Symmetry sectors of hard-core bosons on a trigonal bipyramid

The bonds ⟨ij⟩ are 1–2, 1–3, 1–4, 1–5, 2–3, 2–4, 2–5, 3–4, 3–5. N bosons, at most one to a site, have H = Σ [V nᵢnⱼ + t(bᵢ†bⱼ + bⱼ†bᵢ)]. Enclose the lowest eigenvalue E₀, and find its symmetry, for
  (a) N = 2; t = 1; V = 1
  (b) N = 2; t = 1; V = 3
  (c) N = 2; t = 2; V = −1
  (d) N = 2; t = 2; V = 6 on 1–2, 1–3, 2–3 and −1 elsewhere

Bounds are rounded outwards (lower ones down, upper ones up), and the distance from E₀ to the levels of any other sector is rounded down.

(a) Split the 10 states by their signs under the site swap (1 2)(4 5) and the site swap (1 2). In a sector, the amplitudes of a few configurations fix the rest, and each row below gives Hψ at one of them.

Sector (+ +), on 11000, 10100, 10010, 00110, 00011: [[1, 2, 4, 0, 0], [1, 2, 2, 2, 0], [1, 1, 2, 1, 1], [0, 2, 2, 1, 1], [0, 0, 4, 2, 0]]. Its characteristic polynomial is x⁵ − 6x⁴ − 7x³ + 30x² + 10x − 36 = (x² − 2)(x³ − 6x² − 5x + 18). At x = −1.87 − u, x³ − 6x² − 5x + 18 is −(u³ + 11.61u² + 27.9307u + 0.170…), which has no zero for u ≥ 0, and at x = −1.86 it has the other sign, about 0.11. The factor x² − 2 first vanishes at −√2 ≈ −1.41. So the lowest root lies between −1.87 and −1.86.

Sector (+ −), on 10010: one level, 0.

Sector (− +), on 10010, 00110: [[2, 1], [2, 1]]. Each diagonal entry, less the sizes of the rest of its row, gives the start of a Gershgorin disc: 1, −1. So no level is below −1.

Sector (− −), on 10100, 10010: [[0, 2], [1, 0]]. Its polynomial is x² − 2. The lowest root is −√2 ≈ −1.4142.

So −1.87 ≤ E₀ ≤ −1.86, in sector (+ +). Every level of the other sectors is at least 0.44 higher.

(b) Split the 10 states by their signs under the site swap (1 2)(4 5) and the site swap (1 2).

Sector (+ +), on 11000, 10100, 10010, 00110, 00011: [[3, 2, 4, 0, 0], [1, 4, 2, 2, 0], [1, 1, 4, 1, 1], [0, 2, 2, 3, 1], [0, 0, 4, 2, 0]]. Its polynomial is x⁵ − 14x⁴ + 53x³ − 34x² − 98x + 60 = (x − 3)(x² − 7x − 10)(x² − 4x + 2). The factor x² − 7x − 10 first vanishes at 7/2 − √89/2 ≈ −1.22 and x² − 4x + 2 first vanishes at 2 − √2 ≈ 0.59. The lowest root is 7/2 − √89/2 ≈ −1.2170.

Sector (+ −), on 10010: one level, 2.

Sector (− +), on 10010, 00110: [[4, 1], [2, 3]]. Gershgorin's discs start at 3, 1. So no level is below 1.

Sector (− −), on 10100, 10010: [[2, 2], [1, 2]]. Gershgorin's discs start at 0, 1. So no level is below 0.

So E₀ = 7/2 − √89/2 ≈ −1.2170, in sector (+ +). Every level of the other sectors is at least 1.21 higher.

(c) Split the 10 states by their signs under the site swap (1 2)(4 5) and the site swap (1 2).

Sector (+ +), on 11000, 10100, 10010, 00110, 00011: [[−1, 4, 8, 0, 0], [2, 1, 4, 4, 0], [2, 2, 1, 2, 2], [0, 4, 4, −1, 2], [0, 0, 8, 4, 0]]. Its polynomial is x⁵ − 82x³ − 216x² + 385x + 72 = (x² + 6x + 1)(x³ − 6x² − 47x + 72). At x = −5.34 − u, x³ − 6x² − 47x + 72 is −(u³ + 22.02u² + 102.6268u + 0.386…). The lowest root is −3 − 2√2 ≈ −5.8284.

Sector (+ −), on 10010: one level, −3.

Sector (− +), on 10010, 00110: [[1, 2], [4, −1]]. Gershgorin's discs start at −1, −5. So no level is below −5.

Sector (− −), on 10100, 10010: [[−3, 4], [2, −3]]. Its polynomial is x² + 6x + 1. The lowest root is −3 − 2√2 ≈ −5.8284.

So E₀ = −3 − 2√2 ≈ −5.8284, in sectors (+ +) and (− −). Every level of the other sectors is at least 0.82 higher.

(d) Split the 10 states by their signs under the site swap (1 2)(4 5) and the site swap (1 2).

Sector (+ +), on 11000, 10100, 10010, 00110, 00011: [[6, 4, 8, 0, 0], [2, 8, 4, 4, 0], [2, 2, 1, 2, 2], [0, 4, 4, −1, 2], [0, 0, 8, 4, 0]]. Its polynomial is x⁵ − 14x⁴ − 33x³ + 526x² + 280x − 4800 = (x − 5)(x + 4)(x³ − 13x² − 26x + 240). At x = −4.52 − u, x³ − 13x² − 26x + 240 is −(u³ + 26.56u² + 152.8112u + 0.420…), and at x = −4.51 it is about 1.10. The factor x + 4 vanishes at −4 and x − 5 vanishes at 5. So the lowest root lies between −4.52 and −4.51.

Sector (+ −), on 10010: one level, −3.

Sector (− +), on 10010, 00110: [[1, 2], [4, −1]]. Its polynomial is x² − 9 = (x − 3)(x + 3). The lowest root is −3.

Sector (− −), on 10100, 10010: [[4, 4], [2, −3]]. Its polynomial is x² − x − 20 = (x − 5)(x + 4). The lowest root is −4.

So −4.52 ≤ E₀ ≤ −4.51, in sector (+ +). Every level of the other sectors is at least 0.51 higher.